34 particles with the Riesz repulsion 1/r⁶ in a periodic 3D cell

34 identical classical particles lie in a periodic cell of volume 34, which is a cube. They and their images interact by v(r) = 1/r⁶. Enclose e₀, the least value of the energy per particle e.

Bounds are rounded outwards (lower ones down, upper ones up). Gaps come from the printed bounds.

The edges are 3.24, 3.24, 3.24, and the wave exp(2πik·x) with indices (n₁ n₂ n₃) has k² = q/10.495, where q = n₁² + n₂² + n₃². Take Ewald's split v = s + w with s = ∫ exp(−τr²) τ² dτ/Γ(3) over τ > π, and let a hat denote the Fourier transform. Then e = b + ½ Σ s(r) + ½ Σ m ŵ(k). The first sum is over a particle's partners and images, averaged over particles, and the second over k ≠ 0, with m = |Σ exp(2πik·x)|²/1156. The constant is b = [ŵ(0) − w(0)]/2 = 2.584. Both sums are nonnegative, so e₀ ≥ 2.58.

A Bravais lattice fits if its reciprocal basis has integer indices with determinant ±34. The best found are:
basis | q | first three r (partners) | ½ Σ s | ½ Σ m ŵ | e, at most
(1 −1 −3) (3 −2 0) (1 3 −1) | 11, 13, 11 | 1.035 (2), 1.044 (2), 1.103 (2) | 0.885 | 0.330 | 3.80
(3 −1 0) (2 2 −2) (0 3 2) | 10, 12, 13 | 0.972 (2), 1.048 (2), 1.175 (2) | 0.99 | 0.35 | 3.93
(1 0 3) (2 2 −2) (2 −3 1) | 10, 12, 14 | 0.972 (2), 1.022 (2), 1.175 (2) | 1.026 | 0.348 | 3.96
(1 2 −2) (0 3 2) (3 −2 0) | 9, 13, 13 | 1.013 (2), 1.026 (2), 1.065 (2) | 1.04 | 0.38 | 4.01
The best of 304 numerical descents is lower by 0.11. A particle's nearest partners average 0.18 at 1.03, 8.24 at 1.05–1.15, 2.53 at 1.16–1.23, 0.35 at 1.25, 0.18 at 1.28 and 0.18 at 1.30, and its verified energy gives e₀ ≤ 3.69.

Following Delsarte and Yudin, move a function g(x) = Σ g_k cos(2πk·x)/34 from the first sum to the second. Both stay nonnegative if g lies below s summed over images and g_k ≥ −ŵ(k), and the bound rises by [g₀ − g(0)]/2. Linear programs find g, and Taylor bounds on boxes prove the inequality. Gaps are relative to the 1.11 between b and the upper bound. Unused waves have g_k = 0, so their ½ Σ m ŵ is dropped, which is listed for the best trial on the same scale. The relaxed (dual) optimum can give an unused wave an impossible m ≤ −0.002, and the first with k² < 5.5 is named.
q up to | waves | lower bound | gap | dropped | violated | seconds
3 | 26 | 2.64 | 95% | 28% | m(2 0 0) = −0.77 | 0.1
6 | 80 | 3.12 | 51% | 27% | m(2 2 0) = −0.15 | 0.2
12 | 178 | 3.25 | 40% | 22% | m(4 1 1) = −0.23 | 0.3
25 | 514 | 3.54 | 14% | 0.10% | m(4 3 1) = −0.063 | 0.8
38 | 1020 | 3.55 | 13% | under 0.1% | m(5 4 1) = −0.058 | 2.2
51 | 1550 | 3.55 | 13% | under 0.1% | m(7 2 0) = −0.0083 | 3.3
So 3.55 ≤ e₀ ≤ 3.69.

Some waves of the best certificate, with m averaged over those related by symmetry (uncertified; 0 means zero within the solvers' tolerance):
indices | number | q | k | ŵ | ŵ + g_k | m, relaxed | m, trial
(1 0 0) | 6 | 1 | 0.309 | 5.71 | 8.23 | 0 | 8×10⁻⁷
(1 1 0) | 12 | 2 | 0.437 | 3.53 | 5.23 | 0 | 4×10⁻⁵
(1 1 1) | 8 | 3 | 0.535 | 2.27 | 3.35 | 0 | 0.0001
(2 0 0) | 6 | 4 | 0.617 | 1.49 | 2.13 | 0 | 5×10⁻⁵
(2 1 0) | 24 | 5 | 0.690 | 0.996 | 1.34 | 0 | 0.0002
(2 1 1) | 24 | 6 | 0.756 | 0.674 | 0.815 | 0 | 0.00061
(2 2 0) | 12 | 8 | 0.873 | 0.316 | 0.263 | 0 | 0.0020
(2 2 1) | 24 | 9 | 0.926 | 0.219 | 0.136 | 0 | 0.0063
(3 0 0) | 6 | 9 | 0.926 | 0.219 | 0.129 | 0 | 0.00039
(3 1 0) | 24 | 10 | 0.976 | 0.152 | 0.046 | 0 | 0.010
(3 1 1) | 24 | 11 | 1.024 | 0.106 | 0 | 0.0057 | 0.010
(2 2 2) | 8 | 12 | 1.069 | 0.0743 | 0.0039 | 0 | 0.0032
(3 2 0) | 24 | 13 | 1.113 | 0.0522 | 0 | 0.24 | 0.23
(3 2 1) | 48 | 14 | 1.155 | 0.0368 | 0 | 0.12 | 0.11
(4 0 0) | 6 | 16 | 1.235 | 0.0184 | 0 | 0.27 | 0.033
(3 2 2) | 24 | 17 | 1.273 | 0.0131 | 0.018 | 0 | 0.0034
(4 1 0) | 24 | 17 | 1.273 | 0.0131 | 0 | 0.011 | 0.025
(3 3 0) | 12 | 18 | 1.310 | 0.00930 | 0.015 | 0 | 0.0062
(4 1 1) | 24 | 18 | 1.310 | 0.00930 | 0.0081 | 0 | 0.0092
Over all waves, and from unrounded values, the trial's ½ Σ (ŵ + g_k) m is 35% of the gap, with 8% from (2 2 1), and its pairs' s − g is the rest.

The infinite fcc crystal has e = 3.61. That lies within the enclosure, so no frustration is proved.